Two-electron density-matrix bounds for SBO, (9e, 8o)

The model geometry is linear, with these bond lengths in Å: B–O 1.21; B–S 1.74. H is the Coulomb Hamiltonian of 9 electrons in the 8 natural orbitals of a ²B₁ CASSCF/cc-pVDZ solution, with 10 inner orbitals (8 a₁, 1 b₁, 1 b₂) kept full. This finite model is defined by its integrals in double precision, and its lower bounds say nothing about the continuum.

Orbitals (C2v labels; main atomic weights):
1 (b₂): S 3pπ
2 (a₁): σ(B–O); O 2p 71%, B 2p 14%
3 (b₂): π(B–O); O 2p 78%, B 2p 20%
4 (b₁): π(B–O); O 2p 70%, B 2p 27%
5 (b₁): S 3pπ
6 (b₁): π*(B–O, B–S); B 2p 61%, O 2p 21%, non-valence 14%
7 (b₂): π*(B–O, B–S); B 2p 60%, O 2p 19%, non-valence 17%
8 (a₁): σ*(B–O); B 2s 37%, B 2p 15%, O 2s 13%, non-valence 22%

The determinant Φ with occupations |22221000⟩ and unpaired spins up lies at −497.1231 hartree. E is H's lowest doublet eigenvalue, in millihartree (mEh) from there, and −E will be called the correlation energy. How closely does each positivity condition bound E, and what does it forbid?

Energy bounds are rounded outwards (lower ones down, upper ones up). The gaps and percentages that follow come from the printed numbers, and are rounded down where marked ≥.

⟨H⟩ is linear in the one- and two-electron density matrices (the moments), so its minimum under conditions that every state obeys is a lower bound, here certified in interval arithmetic. The minimizing moments are called the optimum. With annihilators a, occupations n = a†a and their total N, ⟨B†B⟩ ≥ 0 for any linear combination B of monomials aa (D), a†a† (Q) or a†a (G). For aaa (T1) or a†aa (T2), the three-electron terms cancel in ⟨B†B + BB†⟩ ≥ 0. With S_z = S = 1/2, the sum rules are ⟨X(N↑ − 5)⟩ = ⟨X(N↓ − 4)⟩ = ⟨XS₊⟩ = 0 for X = 1 or a†a. They fix 10 ↑↑, 20 ↑↓ and 6 ↓↓ electron pairs, and 3, 12 and 6 hole pairs. The 840 distinct moments fill blocks of these sizes.
operators | A₁ | A₂ | B₁ | B₂
D, Q, ΔS_z = 0 | 22 | 18 | 12 | 12
D, Q, ΔS_z = ±1 | 7 | 9 | 6 | 6
G, ΔS_z = 0 | 44 | 36 | 24 | 24
G, ΔS_z = ±1 | 22 | 18 | 12 | 12
T1, ΔS_z = ±1/2 | 50 | 54 | 60 | 60
T1, ΔS_z = ±3/2 | 12 | 18 | 13 | 13
T2, ΔS_z = ±1/2 | 166 | 162 | 204 | 204
T2, ΔS_z = ±3/2 | 50 | 54 | 60 | 60

H couples Φ by V = 249 mEh to a function with occupations |22111110⟩ that lies Δ = 1622 above it, so those two alone reach about Δ/2 − √(V² + Δ²/4) = −37. Full CI (602 ²B₁ functions) gives a state Ψ with the leading weights |22221000⟩ 0.948, |22111110⟩ 0.012, |22201200⟩ 0.0085, |22021020⟩ 0.0079, |21121011⟩ 0.0065, |21211101⟩ 0.0064 and occupations 1.999, 1.978, 1.961, 1.955, 1.003, 0.042, 0.039, 0.022. Another doublet lies only about 2.3 mEh higher, so an optimum may resemble a mixture of states more than Ψ. Ψ proves E ≤ −119.234 and is numerically exact, so a lower bound's gap to that is its own slack. Among cheaper upper bounds, CISD (75 functions) gives −112.4, CISDT (253 functions) gives −113.2 and CISDTQ (469 functions) gives −119.068, with excitations counted by orbital occupations.

In the ladder, Pauli caps each spin orbital at one electron. An eigenvalue is the least value of a condition's mean square over B with coefficients of norm 1, and the last column has those below −10⁻⁵ of the next two conditions, at each optimum.
conditions | E ≥ | gap | gap over −E | seconds | eigenvalues
D | −7414 | 7294.766 | 6118% | 0.5 | Q −3.5, G −16
D+Pauli | −5872 | 5752.766 | 4825% | 0.4 | Q −1.0, G −6.2
DQ | −756 | 636.766 | 534% | 0.5 | G −1.0, T1 −0.29
DG | −132.18 | 12.946 | 11% | 0.8 | Q −0.059, T1 −0.062
DQG | −125.92 | 6.686 | 5.6% | 0.9 | T1 −0.012, T2 −0.015
DQG+T1 | −122.83 | 3.596 | 3.0% | 1.8 | T2 −0.0016
DQG+T2 | −119.797 | 0.563 | 0.47% | 11 | T1 −0.00003
DQG+T1+T2 | −119.796 | 0.562 | 0.47% | 13 | –

D alone lets orbital 5 [S 3pπ] hold 4.30 electrons, and Pauli closes 21% of the D gap.

The D+Pauli optimum violates Q, for example on orbital 1 [S 3pπ]. For B = a†₁↑a†₁↓, B†B = (1−n₁↑)(1−n₁↓) = 1 − n₁↑ − n₁↓ + n₁↑n₁↓ has the rounded mean 0.000 in Ψ, but −0.988 in that optimum. In all, Q closes 89% of the D+Pauli gap. Imposing this inequality alone gives E ≥ −5088, or 15% of the gain from Q.

The DQ optimum violates G, for example on orbitals 1 [S 3pπ] and 8 [σ*(B–O)]. For B = a†₁↓a₈↑, B†B = (1−n₁↓)n₈↑ = n₈↑ − n₁↓n₈↑ has the rounded mean 0.000 in Ψ, but −0.055 in that optimum. In all, G closes 99% of the DQ gap. Imposing this inequality alone gains next to nothing. All of G on these 2 orbitals gains next to nothing.

The DG optimum violates Q, for example on orbitals 1 [S 3pπ], 3, 4 [π(B–O)] and 5 [S 3pπ]. Take B₁ = a†₃↓a†₄↓ and B₂ = a†₁↓a†₅↓.
rounded mean of | Ψ | DG
B₁†B₁ = (1−n₃↓)(1−n₄↓) = 1 − n₃↓ − n₄↓ + n₃↓n₄↓ | 0.003 | −0.002
B₂†B₂ = (1−n₁↓)(1−n₅↓) = 1 − n₁↓ − n₅↓ + n₁↓n₅↓ | 0.000 | −0.009
B₁†B₂ = a₄↓a₃↓a†₁↓a†₅↓ = a†₁↓a†₅↓a₄↓a₃↓ | 0.000 | 0.048
The last column's −0.009 for B₂ is already impossible, and the cross term makes it worse. For B = B₁ − B₂, ⟨B†B⟩ = −0.002 − 0.009 − 2×0.048 = −0.107, against 0.003 in Ψ. In all, Q closes 48% of the DG gap. Imposing this 2×2 block alone gives E ≥ −131.28, or 14% of the gain from Q. All of Q on these 4 orbitals gives E ≥ −131.09, or 17% of that gain.

The DQG optimum violates T1, for example on orbitals 1 [S 3pπ], 3 [π(B–O)] and 7 [π*(B–O, B–S)]. For B = a₇↓a₃↓a₁↓ (braces are anticommutators), {B†, B} = n₁↓n₃↓n₇↓ + (1−n₁↓)(1−n₃↓)(1−n₇↓) = 1 − n₁↓ − n₃↓ − n₇↓ + n₁↓n₃↓ + n₁↓n₇↓ + n₃↓n₇↓ has the mean 0.001 in Ψ, but −0.011 in that optimum. In all, T1 closes 46% of the DQG gap. Imposing this inequality alone gives E ≥ −125.80, or 3.9% of the gain from T1. All of T1 on these 3 orbitals gives E ≥ −125.69, or 7.4% of that gain.

The DQG optimum violates T2, for example on orbitals 1 [S 3pπ], 3, 4 [π(B–O)] and 6, 7 [π*(B–O, B–S)]. Take B₁ = a†₄↓a₃↓a₁↓ and B₂ = a†₆↓a₇↓a₁↓.
rounded mean of | Ψ | DQG
{B₁†, B₁} = n₁↓n₃↓(1−n₄↓) + (1−n₁↓)(1−n₃↓)n₄↓ = n₄↓ + n₁↓n₃↓ − n₁↓n₄↓ − n₃↓n₄↓ | 0.021 | 0.014
{B₂†, B₂} = n₁↓(1−n₆↓)n₇↓ + (1−n₁↓)n₆↓(1−n₇↓) | 0.017 | −0.002
{B₁†, B₂} = [n₁↓ + (1−n₁↓)]a†₃↓a†₆↓a₇↓a₄↓ = a†₃↓a†₆↓a₇↓a₄↓ | 0.015 | 0.014
The last column's −0.002 for B₂ is already impossible, and the cross term makes it worse. For B = B₁ − B₂, ⟨B†B + BB†⟩ = 0.014 − 0.002 − 2×0.014 = −0.016, against 0.008 in Ψ. In all, T2 closes 92% of the DQG gap. Imposing this 2×2 block alone gives E ≥ −125.79, or 2.1% of the gain from T2. All of T2 on these 5 orbitals gives E ≥ −125.03, or 15% of that gain.

The DQG+T1 optimum violates T2, for example on orbitals 1 [S 3pπ], 2 [σ(B–O)], 4 [π(B–O)], 5 [S 3pπ] and 8 [σ*(B–O)]. Take B₁ = a†₈↓a₄↓a₁↓ and B₂ = a†₂↓a₅↓a₁↓.
rounded mean of | Ψ | DQG+T1
{B₁†, B₁} = n₁↓n₄↓(1−n₈↓) + (1−n₁↓)(1−n₄↓)n₈↓ = n₈↓ + n₁↓n₄↓ − n₁↓n₈↓ − n₄↓n₈↓ | 0.96680 | 0.89083
{B₂†, B₂} = n₁↓(1−n₂↓)n₅↓ + (1−n₁↓)n₂↓(1−n₅↓) | 0.00038 | 0.00005
{B₁†, B₂} = [n₁↓ + (1−n₁↓)]a†₂↓a†₄↓a₈↓a₅↓ = a†₂↓a†₄↓a₈↓a₅↓ | −0.01189 | −0.00981
In the last column the cross term's size exceeds the Cauchy–Schwarz limit √(0.89083×0.00005) = 0.00667. For B = B₁ + 63B₂, ⟨B†B + BB†⟩ = 0.89083 + 3969×0.00005 − 126×0.00981 = −0.14678, against 0.97688 in Ψ. In all, T2 closes 84% of the DQG+T1 gap. Imposing this 2×2 block alone gains next to nothing. All of T2 on these 5 orbitals gains next to nothing.

The optima's moments, here and above, are uncertified. In this selection, n with no arrow counts both spins, and S is an orbital's spin.
rounded mean of | Ψ | DQG+T1+T2 | DQG+T1 | DQG | DQ
n₁ | 1.999 | 1.996 | 1.922 | 1.716 | 1.578
n₂ | 1.978 | 1.978 | 1.977 | 1.976 | 1.769
n₃ | 1.961 | 1.960 | 1.951 | 1.926 | 1.650
n₄ | 1.955 | 1.955 | 1.952 | 1.950 | 1.740
n₅ | 1.003 | 1.007 | 1.087 | 1.316 | 1.476
n₆ | 0.042 | 0.043 | 0.045 | 0.048 | 0.281
n₇ | 0.039 | 0.040 | 0.043 | 0.044 | 0.275
n₈ | 0.022 | 0.022 | 0.023 | 0.023 | 0.231
a†₆↑a†₆↓a₄↓a₄↑ | −0.093 | −0.094 | −0.096 | −0.095 | −0.293
a†₇↑a†₇↓a₃↓a₃↑ | −0.090 | −0.091 | −0.094 | −0.091 | −0.310
a†₈↑a†₈↓a₂↓a₂↑ | −0.057 | −0.057 | −0.059 | −0.058 | −0.239
S₃·S₇ | −0.013 | −0.013 | −0.014 | −0.013 | −0.004
S₄·S₆ | −0.012 | −0.011 | −0.012 | −0.011 | −0.001

So −119.796 ≤ E ≤ −119.234. CISD provably holds at least 112.4/125.92 ≥ 89.2% of the correlation energy by DQG, and 112.4/119.796 ≥ 93.8% by DQG+T1+T2.